The ground-state spin of Fe₈ as a sulfide-bridged singly bridged double cubane

Sites 1, 2, 3, 6, 7, 8 are Fe³⁺ (s = 5/2); sites 4, 5 are Fe²⁺ (s = 2). H = Σ J Sᵢ·Sⱼ over 13 bonds (model values, cm⁻¹):
J = 400 on 1–2, 1–3, 2–3, 6–7, 6–8, 7–8
J = 100 on 1–4, 2–4, 3–4, 5–6, 5–7, 5–8
J = 50 on 4–5
Without diagonalizing, which total spin from 0 to 19 has the least energy E(S)? M is the total Sᶻ.

Bounds are rounded outwards (lower ones down, upper ones up) unless marked “about”. Differences and the percentage come from the printed bounds.

Lieb–Mattis fails on the loop 1–2–3–1, with its 3 antiferromagnetic bonds. A best collinear state turns 2, 3, 5, 6 down and frustrates 1–4, 2–3, 5–6, 7–8, for an energy −18200 + 2×6000 = −6200 and |M| = 0.

S(A) sums the spins on the sites A, and a ⊗ b → c gives the sizes of two spins and of their sum. In a coupled state Sᵢ acts as gᵢS(A) (projection theorem), with g = 1 at first. Joining A to B adds the energy K times the product S(A)·S(B), where K = Σ J gᵢgⱼ over the bonds between them:
  S₁ with S₂, 5/2 ⊗ 5/2 → 3: product (12 − 8.75 − 8.75)/2 = −2.75, K = 400, energy −1100; g scales by 1/2 and 1/2.
  S(1,2) with S₃, 3 ⊗ 5/2 → 1/2: product (0.75 − 12 − 8.75)/2 = −10, K = 2×400×(1/2) = 400, energy −4000; g scales by (12 − 10)/0.75 = 8/3 and −5/3.
  S₆ with S₈, 5/2 ⊗ 5/2 → 3: product (12 − 8.75 − 8.75)/2 = −2.75, K = 400, energy −1100; g scales by 1/2 and 1/2.
  S(1,2,3) with S₄, 1/2 ⊗ 2 → 3/2: product (3.75 − 0.75 − 6)/2 = −1.5, K = 2×100×(4/3) + 100×(−5/3) = 100, energy −150; g scales by (0.75 − 1.5)/3.75 = −1/5 and 6/5.
  S(1,2,3,4) with S₅, 3/2 ⊗ 2 → 1/2: product (0.75 − 3.75 − 6)/2 = −4.5, K = 50×(6/5) = 60, energy −270; g scales by (3.75 − 4.5)/0.75 = −1 and 2.
  S(6,8) with S₇, 3 ⊗ 5/2 → 1/2: product (0.75 − 12 − 8.75)/2 = −10, K = 2×400×(1/2) = 400, energy −4000; g scales by (12 − 10)/0.75 = 8/3 and −5/3.
  S(1…5) with S(6,7,8), 1/2 ⊗ 1/2 → 0: product (0 − 0.75 − 0.75)/2 = −0.75, K = 2×100×(4/3)×2 + 100×(−5/3)×2 = 200, energy −150.
So min E ≤ −2×1100 − 2×4000 − 2×150 − 270 = −10770, with S = 0. A matrix-product state certifies E(0) ≤ −10771. Any sector with a lower bound above that is out.

Split H − 250M into solvable pieces, whose minima add up to a lower bound. M′ is a piece's own M:
  50 S₄·S₅ − 100M′ is least at 2 ⊗ 2 → 1: 50×(−5) − 100×1 = −350
  150 S(1,2,3)² − 100M′ is least at spin 1/2: 150×0.75 − 100×(1/2) = 62.5; likewise S(6,7,8)²
  50 S(1,2,3,4)² − 150M′ is least at spin 1/2: 50×0.75 − 150×(1/2) = −37.5; likewise S(5,6,7,8)²
Bonds in several pieces get their full J: 300 + 100 = 400 on 1–2 (and bonds equivalent by symmetry). The pieces' fields total 150 + 100 = 250 on every site. Subtract the squares' s(s+1) terms, 11100. The sum is −350 + 2×62.5 − 2×37.5 − 11100 = −11400, so at M = S, E(S) ≥ −11400 + 250S. That reaches −10771 at S ≈ 2.52, and excludes S ≥ 3.

A moment bound minimizes ⟨H⟩ requiring only ⟨O†O⟩ ≥ 0 for spin polynomials O of a given degree (at degree 3, scalars and vectors on connected sites), and that S² acts as S(S+1) in the moments used. Optimality adds two facts about a sector's lowest state: ⟨[H, Sᵢ·Sⱼ×Sₖ]⟩ = 0, and ⟨[O, [H, O]]⟩ ≥ 0 for O = Σ c Sᵢ·Sⱼ. Certified bounds on E(S) (costs are for S = 0), with a dash where one wasn't run:
S | multiplets | degree 1 (5 moments, <0.1 s) ≥ | degree 2 (37, <0.1 s) ≥ | + optimality (37, <0.1 s) ≥ | + degree 3 (111, 0.3 s) ≥ | trial ≤
0 | 2085 | −10951 | −10813 | −10813 | −10811 | −10771
1 | 6005 | −10889 | −10762 | −10762 | −10759 | −10710
2 | 9225 | −10766 | −10660 | – | – | –
The spins not listed are already excluded.

Degree 1 removes S = 2; degree 2 removes S = 1. E(0) is enclosed to 40 cm⁻¹ (0.37% of 10771). So the ground state has S = 0, as the collinear state suggests. The lowest level of another spin lies between −10759 + 10771 = 12 and −10710 + 10811 = 101 cm⁻¹ higher. In H − hM, no higher spin crosses before h = 12 cm⁻¹, about 13 T at g = 2 (0.9337 cm⁻¹ per tesla).

Uncertified, symmetrized ⟨Sᵢ·Sⱼ⟩ at S = 0 in the last relaxation (trial state in brackets), for one bond of each symmetry class: −4.34 (−4.25) on 1–2, −0.17 (−0.50) on 1–4, −5.81 (−5.45) on 4–5.